The 4dπ level of FeH²⁶⁺ at R = 1.5 bohr

An electron in ℝ³ has H = −½Δ − 26/r_A − 1/r_B in atomic units, with A and B fixed 1.5 apart. In ξ = (r_A+r_B)/1.5 and η = (r_B−r_A)/1.5, 4dπ has axial angular momentum m = 1, one node in ξ and one node in η. We enclose the 4dπ eigenvalue E.

Bounds are rounded outwards (lower ones down, upper ones up). Gaps and percentages come from the printed numbers, unless stated otherwise.

At R = 0 the level is the 4d state of charge 27, at −729/32. 3pπ and 4dπ never cross, so at large R they end at −338/9 (n = 3 on A) and −169/8 (n = 4 on A), 4dπ with parabolic numbers n₁ = 1, n₂ = 1. The multipole series −169/8 − 1/R + 30/(169R³) estimates −21.7391, without proof.

With E = −(8/9)p², 2r_Ar_B(H−E) splits into
X = −∂(ξ²−1)∂ + 1/(ξ²−1) + p²(ξ²−1) − 40.5ξ on ξ > 1 and Y = −∂(1−η²)∂ + 1/(1−η²) + p²(1−η²) − 37.5η on |η| < 1.
Let α be X's second eigenvalue, and β Y's second. Both grow with p, and they cancel at the p of 4dπ. So any p and λ with α ≥ λ ≥ −β prove E ≥ −(8/9)p², and the reverse inequalities prove the reverse.

For a lower bound take p = 4.97 and λ = −9, and put ν = 40.5/2p = 2025/497 and x = 9.94(ξ−1). Expand in Laguerre functions, f = √x e^(−x/2) Σ cₖLₖ⁽¹⁾(x), whose squared norms go as the binomials C(k+1,1). X is the diagonal 19.88(k+1) − ν(ν−1) − 40.5, plus D†D with D = x d/dx + x/2 − 1528/497, minus 4.97/(x+19.88). D†D is a sum of squares that link neighbouring k. The last term is −1/4 plus more squares, since f²x/(x+19.88) is the minimum of (f−d)² + xd²/19.88 over a second series d with coefficients dₖ. Dropping the squares that reach k ≥ 3 can only lower X + 9. It leaves a diagonal tail ≥ 35.2 and this form, exact in the proof and rounded here:
−24.40c₀² − 9.033c₁² + 46.09c₂² + (2.574c₀ + 2c₁)² + 2(1.574c₁ + 3c₂)² + 0.25(c₀ − d₀)² + 0.5(c₁ − d₁)² + 0.75(c₂ − d₂)² + 0.02515(d₀ − d₁)² + 0.07545(d₁ − d₂)².
Gaussian elimination, here and below on the exact form, gives the pivots 0.275 (d₀), −17.7 (c₀), 0.598 (d₁), 1.49 (c₁), 0.813 (d₂), 4.78 (c₂). Each negative one counts an eigenvalue under λ, and with one negative pivot, α ≥ −9.

On series Σ (2l+1)uₗPₗ⁽¹⁾(η) of associated Legendre functions, Y − 9 has the form Σ C(l+1,2)[(2l+1)(l²+l−46.5)uₗ² + 37.5(l+2)(uₗ−uₗ₊₁)² + 24.7009(l+2)(l+3)(uₗ−uₗ₊₂)²/(2l+3)]. Dropping the squares that reach l ≥ 10 leaves a tail ≥ 63.5 and this symmetric 9×9 band matrix:
l | diagonal | to l+1 | to l+2 | pivot
1 | 38.28 | −112.5 | −59.28 | 38.3
2 | 166.7 | −450 | −211.7 | −164
3 | 679.3 | −1125 | −494.0 | 2965
4 | 2145 | −2250 | −943.1 | 2384
5 | 5555 | −3938 | −1596 | 3248
6 | 12442 | −6300 | −2490 | 4831
7 | 24998 | −9450 | −3662 | 8609
8 | 41046 | −13500 | – | 17239
9 | 54354 | – | – | 30913
With one negative pivot, β ≥ 9 and E ≥ −(8/9)(4.97)² ≥ −21.96.

For an upper bound keep every square, but set the coefficients with k ≥ 3 or l ≥ 10 to zero, which can only raise α and β. At p = 4.93, λ = −9.3 and ν = 2025/493, X + 9.3 gives
−24.49c₀² − 9.548c₁² + 44.84c₂² + (2.608c₀ + 2c₁)² + 2(1.608c₁ + 3c₂)² + 3(0.6075c₂)² + 0.25(c₀ − d₀)² + 0.5(c₁ − d₁)² + 0.75(c₂ − d₂)² + 0.02535(d₀ − d₁)² + 0.07606(d₁ − d₂)² + 0.1521d₂²,
with pivots 0.275 (d₀), −17.7 (c₀), 0.599 (d₁), 1.23 (c₁), 0.965 (d₂), −11.0 (c₂), so α < −9.3. Y − 9.3 gives Σ C(l+1,2)[(2l+1)(l²+l−46.8)uₗ² + 37.5(l+2)(uₗ−uₗ₊₁)² + 24.3049(l+2)(l+3)(uₗ−uₗ₊₂)²/(2l+3)]:
l | diagonal | to l+1 | to l+2 | pivot
1 | 36.43 | −112.5 | −58.33 | 36.4
2 | 158.8 | −450 | −208.3 | −189
3 | 657.8 | −1125 | −486.1 | 2670
4 | 2099 | −2250 | −928.0 | 2261
5 | 5472 | −3938 | −1570 | 2986
6 | 12305 | −6300 | −2450 | 3906
7 | 24787 | −9450 | −3603 | 3801
8 | 45888 | −13500 | – | −14976
9 | 79476 | – | – | 127422
With 2 negative pivots, β < 9.3 and E < −21.60.

Keeping N Laguerre and L Legendre terms, and tuning p, gives these bounds on E. The spreads are the distances between the two bounds on α, and on β, at the true p.
N | L | α spread | β spread | lower | upper | gap/(−E) | time
0 | 0 | – | – | −77.7 | none | – | 5 ms
3 | 3 | 0.01 | 46 | −51.0 | −14.2 | 169% | 9 ms
3 | 5 | 0.01 | 12 | −25.7 | −19.6 | 28% | 8 ms
3 | 7 | 0.01 | 3 | −23.5 | −21.5 | 9.2% | 7 ms
3 | 9 | 0.01 | 0.1 | −21.802 | −21.739 | 0.29% | 8 ms
3 | 11 | 0.01 | 0.001 | −21.7515 | −21.7451 | 0.029% | 9 ms
4 | 11 | 1×10⁻⁵ | 0.001 | −21.74716 | −21.74653 | 0.0029% | 10 ms
4 | 13 | 1×10⁻⁵ | 5×10⁻⁶ | −21.7465873 | −21.7465793 | 3.7×10⁻⁵% | 20 ms
5 | 15 | 7×10⁻⁸ | 1×10⁻⁸ | −21.746580822 | −21.746580780 | 1.9×10⁻⁷% | 10 ms
The first row, with no squares, solves 8p + 20.25/p − 410.0625/p² = 72.25. With long cuts but one whole group of squares omitted, the bound is −43.3 without 37.5(1−η) (99% too low), −35.0 without p²(1−η²) (61% too low), −24.0 without D†D (10% too low) and −21.768 without the differences of the dₖ (0.098% too low). The estimate −21.7391 was 0.034% too high.

Uncertified, the eigenfunctions of X and Y for 4dπ have ⟨ξ⟩ = 1.432, ⟨ξ²⟩ = 2.162, ⟨η⟩ = 0.639 and ⟨η²⟩ = 0.466. So ⟨1/r_A⟩ = (4/3)(1.432 + 0.639)/(2.162 − 0.466) = 1.63, ⟨1/r_B⟩ = (4/3)(1.432 − 0.639)/(2.162 − 0.466) = 0.623. Their unrounded values give ⟨−½Δ⟩ = 21.2 and, by the virial theorem, dE/dR = 0.36.

Going through the united atom's n = 4 shell, cuts that reach a gap of 0.01% before rounding give:
level | ξ, η nodes | p | N | L | E
4sσ | 3, 0 | 4.9 | 5 | 9 | [−21.583, −21.580]
4pσ | 2, 1 | 4.9 | 4 | 11 | [−21.678, −21.675]
4pπ | 2, 0 | 4.9 | 4 | 10 | [−21.624, −21.622]
4dσ | 1, 2 | 5.0 | 4 | 12 | [−21.850, −21.847]
4dπ | 1, 1 | 4.9 | 4 | 11 | [−21.748, −21.746]
4dδ | 1, 0 | 4.9 | 3 | 9 | [−21.678, −21.676]
4fσ | 0, 3 | 5.0 | 3 | 13 | [−22.346, −22.343]
4fπ | 0, 2 | 5.0 | 3 | 12 | [−22.002, −22.000]
4fδ | 0, 1 | 5.0 | 3 | 11 | [−21.843, −21.842]
4fφ | 0, 0 | 4.9 | 3 | 9 | [−21.746, −21.744]
This proves 4fσ < 4fπ < 4dσ < 4fδ < (4dπ, 4fφ, overlapping) < (4pσ, 4dδ, overlapping) < 4pπ < 4sσ.